An electron around a charged core in a spherical shell with a Robin wall: local-energy bounds

In effective atomic units, H = −½∇² − 0.5/r⁴ − 1/r acts in the 3D continuum region 1 < r < 2, with ∂ψ/∂r = ½ψ at r = 1 and ψ = 0 at r = 2. The core's polarizability is 1. Bound E, the lowest level with ℓ = 1, from both sides. Levels are counted within that sector.

Bounds, including intermediate ones, are rounded outwards (lower ones down, upper ones up). Gaps and shortfalls come from the printed numbers.

Since −0.5/r⁴ − 1/r ≥ −1.5, and the lowest level without it is at least 2.948, E ≥ 1.448.

Put r = 1 + x and write the radial function as f(x)/r. On 0 < x < 1,
  Hf = [−(1 + 4x + 6x² + 4x³ + x⁴)f″ − (1 + 2x + 4x² + 2x³)f]/(2 + 8x + 12x² + 8x³ + 2x⁴).
The boundary conditions are f′(0) = (3/2)f(0) and f(1) = 0. If f > 0 inside, E lies between the extremes of the local energy e = Hf/f (Barta). For e to stay finite, f needs f″(1) = 0.

For f = a₀ + a₁x + a₂x² + a₃x³ that means 3a₀ − 2a₁ = 0, a₀ + a₁ + a₂ + a₃ = 0 and a₂ + 3a₃ = 0, so f = 4 + 6x − 15x² + 5x³ = (1 − x)(4 + 10x − 5x²). Then e = (26 + 102x + 149x² + 82x³ + 30x⁴ + 10x⁵)/(8 + 52x + 118x² + 112x³ + 28x⁴ − 20x⁵ − 10x⁶), which is least near x = 0.97 and greatest at x = 0, so 1.38 ≤ E ≤ 3.25.

Degree 4 allows:
  f = (1 − x)(2 + 5x − x² − x³) = 2 + 3x − 6x² + x⁴,
  f′ = 3 − 12x + 4x³,
  f″ = −12 + 12x²,
  (2 + 8x + 12x² + 8x³ + 2x⁴)·Hf = 10 + 41x + 52x² − 4x³ − 43x⁴ − 38x⁵ − 16x⁶ − 2x⁷,
  e = (10 + 51x + 103x² + 99x³ + 56x⁴ + 18x⁵ + 2x⁶)/(4 + 26x + 62x² + 66x³ + 24x⁴ − 10x⁵ − 10x⁶ − 2x⁷).
Expand both polynomials in x^j(1 − x)^(7 − j):
j | numerator | denominator | ratio
0 | 10 | 4 | 2.500
1 | 121 | 54 | 2.241
2 | 619 | 302 | 2.050
3 | 1729 | 906 | 1.908
4 | 2852 | 1568 | 1.819
5 | 2785 | 1552 | 1.794
6 | 1493 | 800 | 1.866
7 | 339 | 160 | 2.119
The denominators are positive, so f has no other zero and e is a weighted mean of the ratios. Rows 5 and 0 prove 1.794 ≤ E ≤ 2.500.

Degree 6 does better:
  f = (1 − x)(10 + 25x − 10x³ + x⁵) = 10 + 15x − 25x² − 10x³ + 10x⁴ + x⁵ − x⁶,
  f′ = 15 − 50x − 30x² + 40x³ + 5x⁴ − 6x⁵,
  f″ = −50 − 60x + 120x² + 20x³ − 30x⁴,
  (2 + 8x + 12x² + 8x³ + 2x⁴)·Hf = 40 + 225x + 375x² + 40x³ − 400x⁴ − 351x⁵ − 41x⁶ + 78x⁷ + 32x⁸ + 2x⁹,
  e = (40 + 265x + 640x² + 680x³ + 280x⁴ − 71x⁵ − 112x⁶ − 34x⁷ − 2x⁸)/(20 + 130x + 320x² + 360x³ + 140x⁴ − 68x⁵ − 72x⁶ − 8x⁷ + 8x⁸ + 2x⁹).
Expand both polynomials in x^j(1 − x)^(9 − j):
j | numerator | denominator | ratio
0 | 40 | 20 | 2.0000
1 | 625 | 310 | 2.0161
2 | 4200 | 2080 | 2.0192
3 | 15940 | 7920 | 2.0126
4 | 37680 | 18820 | 2.0021
5 | 57519 | 28852 | 1.9936
6 | 56604 | 28416 | 1.9920
7 | 34504 | 17248 | 2.0005
8 | 11750 | 5824 | 2.0175
9 | 1686 | 832 | 2.0264
Rows 6 and 9, rounded outwards, prove 1.9919 ≤ E ≤ 2.0265. Subdivision sharpens that to 1.9990 ≤ E ≤ 2.0265, with e least near x = 0.52.

The next level in the sector is Δ ≈ 10.2 higher. Polynomials fitted to flatten e about a numerical solution's energy, checked exactly, give:
degree | lower | upper | gap/Δ | seconds
5 | 1.972 | 2.035 | 0.0062 | 0.009
7 | 2.00530 | 2.00611 | 7.9e-5 | 0.01
9 | 2.005672 | 2.005722 | 4.9e-6 | 0.02
11 | 2.0056945 | 2.0056985 | 3.9e-7 | 0.03

At E ≈ 2.0057 the eigenfunction's series begins 1 + 1.5x − 2.51x² − 0.920x³ + 0.796x⁴ + 0.230x⁵, and f/10 begins 1 + 1.5x − 2.5x² − x³ + x⁴ + 0.1x⁵. The printed f of degree 6 has ⟨r⟩ ≈ 1.351, against 1.351 for the eigenfunction (both uncertified). Its bounds are 0.0027 Δ apart, while its mean energy is only 1.1e-7 Δ above E (from unrounded values). The comparison bound falls short of the best upper bound by 0.055 Δ (potential's minimum).

The sector's lowest level of H + g/r is concave in g, with slope ⟨1/r⟩. Local-energy bounds put it above 2.7626 at g = 1, above 1.2462 at g = −1 and below 2.0057 at g = 0. The two chords give 0.7569 ≤ ⟨1/r⟩ ≤ 0.7595.